Lowest level of a right-angled bend of a quantum well with 100 meV barriers

In this cross-section the outer rectangles reach to infinity. The inner column is 8 nm wide, and the inner row is 8 nm high.

 1   2   3
 4  [5] [6]
 7  [8]  9

Brackets mark the well material, with V = 0 and effective mass m = 0.06. Elsewhere V = 100 meV and m = 0.067. Bound the lowest level E of −∇·c∇ + V in the plane, where c = (38.1/m) meV·nm², and its binding energy below the continuum of the quantum wells. Where is the coarse lower bound's slack?

Bounds, including those on the binding energy, are rounded outwards (lower ones down, upper ones up). Gaps and binding energies come from the printed bounds.

In meV and nm, c = 635.0 in the well and 568.7 outside. Motion along any one column or row costs at least that line's one-dimensional lowest level ε.

line | well widths | ε ≥
column 1, 4, 7 | no well | 100
column 2, 5, 8 | unbounded | 0
column 3, 6, 9 | 8 nm | 33.8
row 1, 2, 3 | no well | 100
row 4, 5, 6 | unbounded | 0
row 7, 8, 9 | 8 nm | 33.8

The outermost lines put the continuum's edge between 33.8493 and 33.8494. With ε as the potential along the other axis, and the smaller c throughout, the adiabatic bound is E ≥ 23.7 by columns and 23.7 by rows. Hard walls around an 8 nm strip give E ≤ 635.0×π²/64 ≤ 98.0, too high to show binding.

Hersch's method gives each shared border its own number p, and adds p∫ψ² over that border to the energy on one side and −p∫ψ² on the other, which changes nothing in total. Each rectangle then separates into intervals with these Robin coefficients at their ends (c∂ψ/∂n + pψ = 0), and E is at least the lowest rectangle's level. The table gives each interval's two coefficients and its ground state, with rounded constants and coordinates measured within the rectangle, and adds up the exact levels, each rounded down.

rectangle | x ends: ground state | y ends: ground state | level ≥
1 | (open, −140): exp(0.246x) | (−140, open): exp(−0.246y) | 100 − 34.5 − 34.5 = 31.0
2 | (140, 0): cos(0.134(8−x)) | (−210, open): exp(−0.369y) | 100 + 10.2 − 77.6 = 32.6
3 | (0, open): 1 | (−190, open): exp(−0.334y) | 100 − 63.5 = 36.5
4 | (open, −210): exp(0.369x) | (0, 140): cos(0.134y) | 100 − 77.6 + 10.2 = 32.6
5 | (210, 10): sin(0.154x + 0.44) | (10, 210): sin(0.154(8−y) + 0.44) | 15.1 + 15.1 = 30.2
6 | (−10, open): exp(−0.0157x) | (140, 190): cos(0.217y − 0.79) | −0.2 + 29.9 = 29.7
7 | (open, −190): exp(0.334x) | (open, 0): 1 | 100 − 63.5 = 36.5
8 | (190, 140): cos(0.217x − 0.94) | (open, −10): exp(0.0157y) | 29.9 − 0.2 = 29.7
9 | (−140, open): exp(−0.246x) | (open, −140): exp(0.246y) | 100 − 34.5 − 34.5 = 31.0

Hence E ≥ 29.7, set by rectangles 6 and 8. Subdividing tightens this. Each row below uses the optimal p on its grid for the lower bound, and Rayleigh–Ritz with piecewise biquadratic functions for the upper one. Those end in exponential tails.

parts per inner side | per open side | numbers p | lower | upper | gap/binding | time
1 | 1 | 12 | 30.32 | 36.55 | 435% | 9 ms
2 | 2 | 60 | 31.90 | 33.94 | 143% | 20 ms
4 | 4 | 264 | 32.34 | 32.53 | 13% | 40 ms
8 | 8 | 1104 | 32.404 | 32.421 | 1.2% | 0.1 s
16 | 17 | 4900 | 32.4146 | 32.4180 | 0.24% | 0.8 s

It binds by 1.4313 to 1.4348 meV (the table divides by the first), where the adiabatic bound allows 10.2 and the certificate 4.2.

With undivided rectangles, the best p makes all 9 levels equal, and their Lagrange multipliers act as probabilities. On the best trial state the 9 inequalities have a total slack of 32.4180 − 30.32 ≈ 2.1. The shares, uncertified, are:

rectangle | multiplier | trial probability | slack
6, 8 (each) | 40.2% | 33.9% | 16.4%
5 | 6.6% | 18.2% | 6.1%
9 | 6.4% | 6.7% | 59.4%
3, 7 (each) | 3.0% | 2.7% | 0.7%
2, 4 (each) | 0.3% | 0.9% | 0.1%
1 | <0.1% | 0.1% | 0.1%